Order of two Bloch levels at Γ in a hexagonal lattice with space group P6/mcc

A particle in the infinite continuum has H = −∇² + V, with

V = −0.6 C₁
C₁ = [cos(3x − 2y) − cos(3x − y) − cos(2x − 3y) + cos(2x + y) + cos(x − 3y) − cos(x + 2y)] cos z

The coordinates are the phases bᵢ·r of the cell's reciprocal basis, so ∇² = ∂x² + ∂x∂y + ∂y² + 1.5∂z², with energies in units of ħ²b₁²/2m. Reciprocal vectors G = (h, j, l) have integer entries, and |G|² = h² + hj + j² + 1.5l².

At Bloch vector k = (0, 0, 0), sector A is even under (x, y, z) → (x, y, −z), and odd under (−x + y, y, z + π) and (x − y, −y, z + π). Sector B is even under (x, y, −z), and odd under (−x + y, y, z + π) and (−x, −y, z). Bound their lowest levels, E_A and E_B, and Δ = E_B − E_A.

Bounds are rounded outwards (lower ones down, upper ones up), and each term in a sum's upper bound is rounded up. Percentages, and bounds on Δ for this V, come from the printed numbers.

Term by term V ≥ −(0.6×6) = −3.6, and subdividing the cell proves V ≥ v = −2.32.

Sector A has symmetrized waves of kinetic energy 1, 1.5, 2.5, …, of which 13 are needed.

function | kinetic energy t | mean square
f₁ = cos x − cos(x − y) | 1 | 1
f₂ = cos(2x − y) cos z | 4.5 | 1/4
f₃ = cos(x − 2y) cos z + cos(x + y) cos z | 4.5 | 1/2
f₄ = cos 2x cos z + cos(2x − 2y) cos z | 5.5 | 1/2
f₅ = cos 2y cos z | 5.5 | 1/4
f₆ = cos(2x − 3y) cos z + cos(2x + y) cos z | 8.5 | 1/2
f₇ = cos(x − 3y) cos z + cos(x + 2y) cos z | 8.5 | 1/2
f₈ = cos 3x cos z + cos(3x − 3y) cos z | 10.5 | 1/2
f₉ = cos 3y cos z | 10.5 | 1/4
f₁₀ = cos(4x − 2y) cos z | 13.5 | 1/4
f₁₁ = cos(2x − 4y) cos z + cos(2x + 2y) cos z | 13.5 | 1/2
f₁₂ = cos(4x − 3y) cos z + cos(4x − y) cos z | 14.5 | 1/2
f₁₃ = cos(3x − 4y) cos z + cos(3x + y) cos z | 14.5 | 1/2

C₁f₁ = −f₂ + (1/2) f₃ + (1/2) f₄ − f₅ + (1/2) f₆ − (1/2) f₇ − (1/2) f₈ + f₉ + f₁₀ − (1/2) f₁₁ − (1/2) f₁₂ + (1/2) f₁₃
Vf₁ = 0.6 f₂ − 0.3 f₃ − 0.3 f₄ + 0.6 f₅ − 0.3 f₆ + 0.3 f₇ + 0.3 f₈ − 0.6 f₉ − 0.6 f₁₀ + 0.3 f₁₁ + 0.3 f₁₂ − 0.3 f₁₃

So f₁ has energy θ = 1, and squared couplings (after normalization) w₂ = 0.6²/4 = 0.09, w₃ = 0.3²/2 = 0.045, w₄ = 0.3²/2 = 0.045, w₅ = 0.6²/4 = 0.09, w₆ = 0.3²/2 = 0.045, w₇ = 0.3²/2 = 0.045, w₈ = 0.3²/2 = 0.045, w₉ = 0.6²/4 = 0.09, w₁₀ = 0.6²/4 = 0.09, w₁₁ = 0.3²/2 = 0.045, w₁₂ = 0.3²/2 = 0.045 and w₁₃ = 0.3²/2 = 0.045. W = V − v is nonnegative with mean 2.32 in f₁, so Cauchy–Schwarz gives W ≥ |Wf₁⟩⟨Wf₁|/⟨f₁, Wf₁⟩ (Aronszajn). This rank-one term lifts the lowest level of −∇² + v from −1.32 to at least E, for any E between that and the next level, −0.82, at which Σ w/(t + v − E) ≤ 2.32²/(E + 1.32) − 2.32. At E = −0.83 the left side is 0.135/3.01 + 0.135/4.01 + 0.09/7.01 + 0.135/9.01 + 0.135/12.01 + 0.09/13.01 ≤ 0.045 + 0.034 + 0.013 + 0.015 + 0.012 + 0.007 = 0.126 and the right is at least 8.664, so E_A ≥ −0.83. V averages 0 in f₂, so f₁ + u f₂ has energy (1 + 0.3 u + 1.125 u²)/(1 + 0.25 u²), and u = −0.17 gives E_A ≤ 0.98.

Sector B starts at t = 1, 2.5, 2.5, …, of which eleven are needed.

function | t | mean square
g₁ = sin x + sin(x − y) | 1 | 1
g₂ = sin(x − 2y) cos z − sin(x + y) cos z | 4.5 | 1/2
g₃ = sin 2x cos z − sin(2x − 2y) cos z | 5.5 | 1/2
g₄ = sin 2y cos z | 5.5 | 1/4
g₅ = sin(2x − 3y) cos z − sin(2x + y) cos z | 8.5 | 1/2
g₆ = sin(x − 3y) cos z − sin(x + 2y) cos z | 8.5 | 1/2
g₇ = sin 3x cos z − sin(3x − 3y) cos z | 10.5 | 1/2
g₈ = sin 3y cos z | 10.5 | 1/4
g₉ = sin(2x − 4y) cos z − sin(2x + 2y) cos z | 13.5 | 1/2
g₁₀ = sin(4x − 3y) cos z − sin(4x − y) cos z | 14.5 | 1/2
g₁₁ = sin(3x − 4y) cos z − sin(3x + y) cos z | 14.5 | 1/2

C₁g₁ = (1/2) g₂ + (1/2) g₃ + g₄ + (1/2) g₅ + (1/2) g₆ + (1/2) g₇ + g₈ + (1/2) g₉ + (1/2) g₁₀ − (1/2) g₁₁
Vg₁ = −0.3 g₂ − 0.3 g₃ − 0.6 g₄ − 0.3 g₅ − 0.3 g₆ − 0.3 g₇ − 0.6 g₈ − 0.3 g₉ − 0.3 g₁₀ + 0.3 g₁₁

Here θ = 1, and w₂ = 0.3²/2 = 0.045, w₃ = 0.3²/2 = 0.045, w₄ = 0.6²/4 = 0.09, w₅ = 0.3²/2 = 0.045, w₆ = 0.3²/2 = 0.045, w₇ = 0.3²/2 = 0.045, w₈ = 0.6²/4 = 0.09, w₉ = 0.3²/2 = 0.045, w₁₀ = 0.3²/2 = 0.045 and w₁₁ = 0.3²/2 = 0.045. Now W has mean 2.32, and E = 0.17 lies between −1.32 and 0.18. The sum is 0.045/2.01 + 0.135/3.01 + 0.09/6.01 + 0.135/8.01 + 0.045/11.01 + 0.09/12.01 ≤ 0.023 + 0.045 + 0.015 + 0.017 + 0.005 + 0.008 = 0.113, against 2.32²/1.49 − 2.32 ≥ 1.292, so E_B ≥ 0.17. V averages 0 in g₄, so g₁ + u g₄ has energy (1 − 0.3 u + 1.375 u²)/(1 + 0.25 u²), and u = 0.13 gives E_B ≤ 0.99.

So far −0.81 ≤ Δ ≤ 1.82, which leaves the order open. Now let P project on a sector's n functions of least kinetic energy, listed above or not. Ritz's upper bound ignores the rest. Schur's lower bound keeps the couplings to them, but lowers V to −2.32 among them. Aronszajn's lowers W = V + 2.32 ≥ 0 to WP(PWP)⁻¹PW, and also bounds the second level, which Temple's inequality needs.

sector | n | Ritz (upper) | Schur | Aronszajn | Temple | (upper − best lower)/splitting | time
A | 1 | 1.00 | −0.83 | −0.83 | no bound | 5900% | 5 ms
A | 4 | 1.00 | 0.59 | 0.66 | no bound | 1096% | 5 ms
A | 10 | 0.933 | 0.875 | 0.876 | −0.241 | 184% | 5 ms
A | 22 | 0.906 | 0.883 | 0.884 | 0.389 | 71% | 7 ms
A | 52 | 0.88766 | 0.88741 | 0.88742 | 0.87662 | 0.77% | 13 ms
A | 116 | 0.887456 | 0.887438 | 0.887438 | 0.886224 | 0.058% | 39 ms
A | 260 | 0.88743928 | 0.88743925 | 0.88743925 | 0.88743714 | 9.7×10⁻⁵% | 0.2 s
B | 1 | 1.00 | 0.17 | 0.17 | no bound | 2676% | 5 ms
B | 3 | 1.00 | 0.58 | 0.65 | no bound | 1128% | 6 ms
B | 7 | 0.99 | 0.87 | 0.88 | 0.55 | 355% | 6 ms
B | 16 | 0.945 | 0.911 | 0.912 | 0.710 | 106% | 7 ms
B | 36 | 0.91893 | 0.91839 | 0.91840 | 0.91117 | 1.7% | 12 ms
B | 84 | 0.918506 | 0.918451 | 0.918451 | 0.917267 | 0.18% | 29 ms
B | 188 | 0.91845535 | 0.91845515 | 0.91845516 | 0.91844806 | 0.00061% | 0.1 s

Hence 0.03101588 ≤ Δ ≤ 0.03101610, and A is lower. Among all the levels at this k (uncertified), E_A is shared by bands 2 and 3 and E_B is shared by bands 5 and 6.

First-order perturbation theory gives Δ = 0, missing the splitting. Second order gives 1 − 0.135/3.5 − 0.135/4.5 − 0.09/7.5 − 0.135/9.5 − 0.135/12.5 − 0.09/13.5 ≈ 0.88775 for A, which is provably too high, by about 1.0% of |Δ|. For B it gives 1 − 0.045/3.5 − 0.135/4.5 − 0.09/7.5 − 0.135/9.5 − 0.045/12.5 − 0.09/13.5 ≈ 0.92067, which is provably too high, by about 7.1% of |Δ|.

With λV in place of V, the two unrounded second-order sums predict Δ ≈ 0.03291 λ².

λ | predicted | certified Δ
−1 | 0.0329 | [0.0310, 0.0311]
0.25 | 0.00206 | [0.00204, 0.00205]
0.5 | 0.00823 | [0.00810, 0.00811]
1 | 0.0329 | [0.0310, 0.0311]
2 | 0.132 | [0.102, 0.103]
4 | 0.527 | [0.174, 0.175]